The octupole polarizability of a Coulomb tail with a modified core, in three dimensions

One particle moves in the 3D continuum with H = −½∇² + V and V = −3/(4r) − (5/4)/(r + 4). The positive function ψ = (1 + r/4) exp(−r) solves Hψ = Eψ with E = −1/2, and so is the ground state. For W = r³ P₃(cos θ), bound α = 2⟨Wψ|(H − E)⁻¹|Wψ⟩/⟨ψ|ψ⟩ from both sides, using only averages in ψ. Bounds are rounded outwards. Widths are taken from the printed bounds; other table entries, intermediate steps and diagnostics use unrounded values.

As an exception, percentages come from the printed numbers.

The density ψ² has ⟨r⁴⟩ = 1305/31, ⟨r⁵⟩ = 10395/62, ⟨r⁶⟩ = 46935/62, ⟨r⁷⟩ = 473445/124 and ⟨r⁸⟩ = 42525/2. With u = rψ′/ψ, ⟨u²r⁴⟩ = 36855/62, ⟨u²r⁵⟩ = 377055/124 and ⟨u²r⁶⟩ = 1063125/62, and by parts ⟨2urᵏ⟩ = −(k + 3)⟨rᵏ⟩. The angular factor Y = P₃(cos θ) has mean square 1/7, and −r²∇²Y = 12Y.

For a trial response Fψ, the energy above E is ½⟨|∇F|²⟩, so Hylleraas's principle reads α ≥ ⟨4FW − |∇F|²⟩. With F = f(r)Y this is (1/7)⟨4fr³ − f′² − 12f²/r²⟩. The best multiple of r³ gives Kirkwood's α ≥ (1/7)×(46935/31)²/(27405/31) = 333015/899 ≈ 370.4. Adding r⁴ gives the matrix [27405/31, 124740/31; 124740/31, 657090/31] and source v = (46935/31, 473445/62), so f = 6610r³/12333 + 4251r⁴/16444 and α ≥ (1/7)×2785.53 ≈ 397.93.

From above, take any flow J that carries the induced charge, −∇·(ψ²J) = 2ψ²W. Then ⟨4FW − |∇F|²⟩ = ⟨|J|² − |J − ∇F|²⟩, so α ≤ ⟨|J|²⟩ (Thomson's principle), with no need for a gap. For J = aY r̂ + br∇Y, any a(r) fixes 12b = 2r⁴ + ra′ + (2 + 2u)a, and α ≤ (1/7)⟨a² + 12b²⟩. A purely angular flow gives α ≤ (1/21)⟨r⁸⟩ = 2025/2 ≈ 1013. For a = cr², the bound is (1/84)[85050 − 2×(234675/31)c + Bc²], with B = 4×(36855/62) − 28×(1305/31) = 37170/31. At c = 745/118 it is α ≤ 6489525/14632 ≈ 443.6. Two terms have B = [37170/31, 169155/31; 169155/31, 1764945/62] and the source 5v, so a = 17335r²/10552 + 5415r³/5276 and α ≤ 4199025/10552 ≈ 397.94.

With n terms on each side (powers 3, 4, 5, 6, … in f, and one lower in a):
n | ms | α ≥ | α ≤ | width/α
1 | 1 | 370 | 444 | 19%
2 | 3 | 397.9323 | 397.9365 | 0.0011%
3 | 6 | 397.93397 | 397.93435 | 9.5×10⁻⁵%
4 | 11 | 397.934103 | 397.934146 | 1.1×10⁻⁵%
6 | 23 | 397.9341177 | 397.9341187 | 2.5×10⁻⁷%

Before rounding, the width is exactly ⟨|J − ∇F|²⟩. The flow accounts for 62% of it at n = 1 and 57% at n = 2. Kirkwood's value, 333015/899, is 6.9% too low. Read backwards with the last row, Unsöld's α ≤ 2⟨W²⟩/Δ limits the gap Δ from E to this channel's spectrum to at most 0.5436, which says less than the continuum's threshold, 1/2 above E.